Enclosing the natural occupation numbers of triplet CCO

CCO is linear, in the order C–C′–O along z. It has C–C′ = 1.36 Å and C′–O = 1.17 Å. Ĥ is the Coulomb Hamiltonian of 8 electrons (12 more are frozen) in 9 orbitals: 1π⁴ 7σ² 2π² of Hartree–Fock (ROHF) in cc-pVDZ, and the 4 virtual combinations closest to the STO-3G space. Its rounded integrals define a finite-basis problem, not the continuum one. Energies are in mEh, with totals counted from E(ROHF) = −150.467 Eh. The spin-averaged Fock levels are 1π −656 (69% on O), 7σ −492 (91% on C), 2π −206 (68% on C), 3π 288 (52% on C′), 8σ 502 (48% on C′) and 9σ 1130 (50% on C′). Percentages are uncertified weights of orbitals on atoms and, below, of vectors in excitations i → a of the ROHF determinant (only the largest are listed).

ψ is the lowest of 1902 ³A₂ states (in C₂v), and n₁ ≥ … ≥ n₉ are the eigenvalues of its spin-summed one-electron density matrix. Given sharp floors L under its energy and β under the next level, bound them from the energies E and occupations of trial states φ: Ritz vectors in the Hartree–Fock determinant's Krylov spaces. Bounds are rounded outwards. Widths are taken from the printed bounds; other table entries, intermediate steps and diagnostics use unrounded values.

As an exception, sums of occupations come from their rounded bounds. The margin (±) from Weyl's inequality is rounded up.

The second ³A₂ level (77% 1π → 2π), rounded down, is β = 136. A verified Cholesky factorization of Ĥ − β plus a rank-one term proves that only ψ lies below it (this step needs the whole matrix, and is not timed below). A converged Temple bound gives L ≈ −82.786. By Eckart, the angle between φ and ψ has sin²θ ≤ (E − L)/(β − L). Half of any orbital's occupation is a probability, sin²α, and no measurement separates two states by more than their angle, so α moves by at most θ. By min–max this holds for each n_k.

Krylov 4 lies 2.7305 above L, so θ ≤ arcsin √(2.7305/218.786) ≈ 0.1120. Its n₆ = 0.0463 has α = 0.1527, so ψ's lies between 2 sin²(0.1527 − θ) and 2 sin²(0.1527 + θ), in [0.003, 0.137]. Its n₃ = 1.9589 has α = 1.4270, so ψ's lies between 2 sin²(1.4270 − θ) and 2 sin²(1.4270 + θ), in [1.872, 1.998]. Weyl's inequality with the trace distance gives only n₆ = 0.0463 ± 0.224, which does not even prove it positive. The last column divides by the uncertified true n₆ = 0.0475.
φ | dimension | ms to find φ | E − L | θ ≤ | true θ (uncertified) | n₃ of φ | of ψ | n₆ of φ | of ψ | width/n₆
ROHF | 1 | <0.1 | 82.8 | 0.663 | 0.29 | 2 | [1.243, 2] | 0 | [0, 0.757] | 16
Krylov 2 | 2 | 9 | 17.0 | 0.283 | 0.16 | 1.9740 | [1.701, 2] | 0.0270 | [0, 0.302] | 6.4
Krylov 4 | 4 | 18 | 2.73 | 0.112 | 0.083 | 1.9589 | [1.872, 1.998] | 0.0463 | [0.003, 0.137] | 2.8
Krylov 6 | 6 | 27 | 0.870 | 0.0632 | 0.051 | 1.9579 | [1.914, 1.987] | 0.0484 | [0.017, 0.095] | 1.6
Krylov 8 | 8 | 35 | 0.262 | 0.0347 | 0.026 | 1.9577 | [1.935, 1.976] | 0.0480 | [0.029, 0.072] | 0.91
Krylov 12 | 12 | 51 | 0.00713 | 0.00571 | 0.0031 | 1.9568 | [1.9533, 1.9601] | 0.0475 | [0.0440, 0.0510] | 0.15
Krylov 16 | 16 | 69 | 0.000189 | 0.000929 | 0.00054 | 1.9567 | [1.9561, 1.9573] | 0.0474 | [0.0468, 0.0481] | 0.027

With Krylov 16's θ ≤ 0.000929:
occupation | φ's natural orbital | in φ | α | in ψ
n₁ | 100% 7σ | 1.97268 | 1.45365 | [1.97224, 1.97311]
n₂, n₃ | 100% 1π | 1.95671 | 1.42314 | [1.9561, 1.9573]
n₄, n₅ | 100% 2π | 1.00222 | 0.78651 | [1.0003, 1.0041]
n₆, n₇ | 100% 3π | 0.04744 | 0.15464 | [0.0468, 0.0481]
n₈ | 91% 8σ | 0.01232 | 0.07858 | [0.01203, 0.01262]
n₉ | 91% 9σ | 0.00224 | 0.03351 | [0.00212, 0.00238]

The weak occupations, from n₆ on, add up to [0.1077, 0.1112], while 8 less the others gives [0.104, 0.115]. Between 0.02 and 1.98, a common rule for choosing active orbitals, lie n₁ to n₇, and provably no others. Lowering L by 0.1 would widen n₆ to [0.035, 0.062], by 1 to [0.015, 0.098] and by 10 to [0, 0.256].

Varying C–C′, with new orbitals, Krylov 16 gives:
C–C′ | E − L | β − L | θ ≤ | n₃ of φ | of ψ | n₆ of φ | of ψ
1.20 Å | 0.000198 | 197 | 0.00101 | 1.9556 (1π) | [1.9550, 1.9563] | 0.0397 (3π) | [0.0391, 0.0403]
1.36 Å | 0.000189 | 219 | 0.000929 | 1.9567 (1π) | [1.9561, 1.9573] | 0.0474 (3π) | [0.0468, 0.0481]
1.60 Å | 9.61×10⁻⁵ | 234 | 0.000641 | 1.9529 (1π) | [1.95248, 1.95327] | 0.0550 (3π) | [0.05461, 0.05546]
1.80 Å | 4.94×10⁻⁵ | 241 | 0.000453 | 1.9494 (1π) | [1.94911, 1.94969] | 0.0563 (3π) | [0.05596, 0.05657]
2.20 Å | 3.76×10⁻⁵ | 278 | 0.000368 | 1.9487 (1π) | [1.94847, 1.94895] | 0.0556 (3π) | [0.05538, 0.05587]

So n₆ is higher at 1.80 Å than at any other value shown.